Is Seidl's plan optimal for three particles with a Lorentzian repulsion?

On a continuous line, the unit cells from x = 0 to 7 have constant densities ρ = A 0.45, B 0.6, C 0.25, D 0.6, E 0.2, F 0.4, G 0.5. Pairs at distance d repel with w = 4/(d² + 4). V is the least mean repulsion of any plan, a joint distribution of the 3 positions with density ρ.

Bounds on V are rounded outwards (lower ones down, upper ones up), and percentages come from the printed numbers. Numbers after “at least” are rounded down, and those after “within” up.

With ∫xρ = 10.2 and ∫x²ρ = 47.900, the mean d² of a pair is at most (47.900 − 104.04/3) = 13.22, which would need a fixed centre of mass. As w is falling and convex in d², V ≥ 0.696.

The running totals of ρ are 0.45, 1.05, 1.3, 1.9, 2.1, 2.5, 3. Seidl's plan puts particles where they reach t, t + 1 and t + 2, for t uniform in (0, 1), moving linearly through
t | positions | repulsion, at the unrounded positions
0 | 0, 1.92, 4.5 | 1.061
0.05 | 0.11, 2, 4.75 | 1.031
0.1 | 0.22, 2.2, 5 | 0.993
0.3 | 0.67, 3, 5.5 | 0.960
0.45 | 1, 3.25, 5.88 | 0.953
0.5 | 1.08, 3.33, 6 | 0.943
0.9 | 1.75, 4, 6.8 | 0.915
1 | 1.92, 4.5, 7 | 0.899
Integrating over t gives V ≤ 0.950606. The plan would be optimal if w were convex in d, but w is concave below d ≈ 1.15. The tangent at d = 2 stays under w down to 0, and using it on that stretch makes w convex and gives V ≥ 0.950560. The two differ because neighbours come within 1.89.

A plan on cell centres becomes a continuous one, with the same distances, when all particles slide together across their cells. This one gives V ≤ 0.990:
probability | cells | d | repulsion, rounded
0.05 | ABE | 1, 4, 3 | 0.800 + 0.200 + 0.308 = 1.308
0.05 | ACE | 2, 4, 2 | 0.500 + 0.200 + 0.500 = 1.200
0.2 | ACF | 2, 5, 3 | 0.500 + 0.138 + 0.308 = 0.946
0.15 | ADF | 3, 5, 2 | 0.308 + 0.138 + 0.500 = 0.946
0.05 | BDF | 2, 4, 2 | 0.500 + 0.200 + 0.500 = 1.200
0.4 | BDG | 2, 5, 3 | 0.500 + 0.138 + 0.308 = 0.946
0.1 | BEG | 3, 5, 2 | 0.308 + 0.138 + 0.500 = 0.946

For a lower bound, take any plan and round each coordinate up or down at random, independently and without bias, to a mesh of spacing h. That adds a variance of h²/6 on average, so if w″ ≤ κ the repulsion rises by at most κh²/6 for each pair, or κh²/2 in all. Here w″ peaks at d² = 4, and κ = 0.125 suffices. Whatever the plan, each cell's weight goes equally to its ends, giving node occupations m. So for any potential u on the nodes, the rounded plan costs at least the mesh bound, Σmu + min(repulsion − Σu), minimized over all their configurations. For h = 1, with an optimal u rounded:
x = 0, 1, 2, 3, 4, 5, 6, 7: m = 0.225, 0.525, 0.425, 0.425, 0.4, 0.3, 0.45, 0.25; u = 0.254, 0.509, 0.763, 0.763, 0.763, 0.509, 0.254, 0
Rounded down, Σmu is 1.5451 and the minimum is −0.581, with particles at 1, 3 and 5.

Finer meshes, with upper bounds from sliding plans across cells of side h (the best of which stands for V in gap/V), give
h | nodes | mesh bound | κh²/2, rounded up | V ≥ | V ≤ | gap/V | time
1 | 8 | 0.964 | 0.063 | 0.901 | 0.990 | 9.4% | 0.01 s
1/2 | 15 | 0.9554 | 0.0157 | 0.9397 | 0.9610 | 2.2% | <0.01 s
1/4 | 29 | 0.9507 | 0.0040 | 0.9467 | 0.9531 | 0.67% | 0.01 s
1/8 | 57 | 0.95066 | 0.00098 | 0.94968 | 0.95124 | 0.16% | 0.04 s
1/16 | 113 | 0.95062 | 0.00025 | 0.95037 | 0.95077 | 0.042% | 0.2 s
1/32 | 225 | 0.950609 | 0.000062 | 0.950547 | 0.950646 | 0.010% | 0.9 s

The best of these bounds are 0.950560 ≤ V ≤ 0.950606, so Seidl's plan is within 0.0049%, but not proved optimal. Changing the range in w = s/(d² + s), and taking the better of the mesh h = 1/16 and the bounds from Seidl's plan:
s | V ≥ | V ≤ | Seidl's plan | which is
0.25 | 0.09289 | 0.09290 | 0.09290 | optimal, as the tangent at d = 0.5 leaves w unchanged at all its distances
1 | 0.3326 | 0.3327 | 0.3327 | optimal, as the tangent at d = 1 leaves w unchanged at all its distances
9 | 1.474890 | 1.475068 | 1.476272 | too high by at least 0.081%
36 | 2.2841 | 2.2843 | 2.3135 | too high by at least 1.2%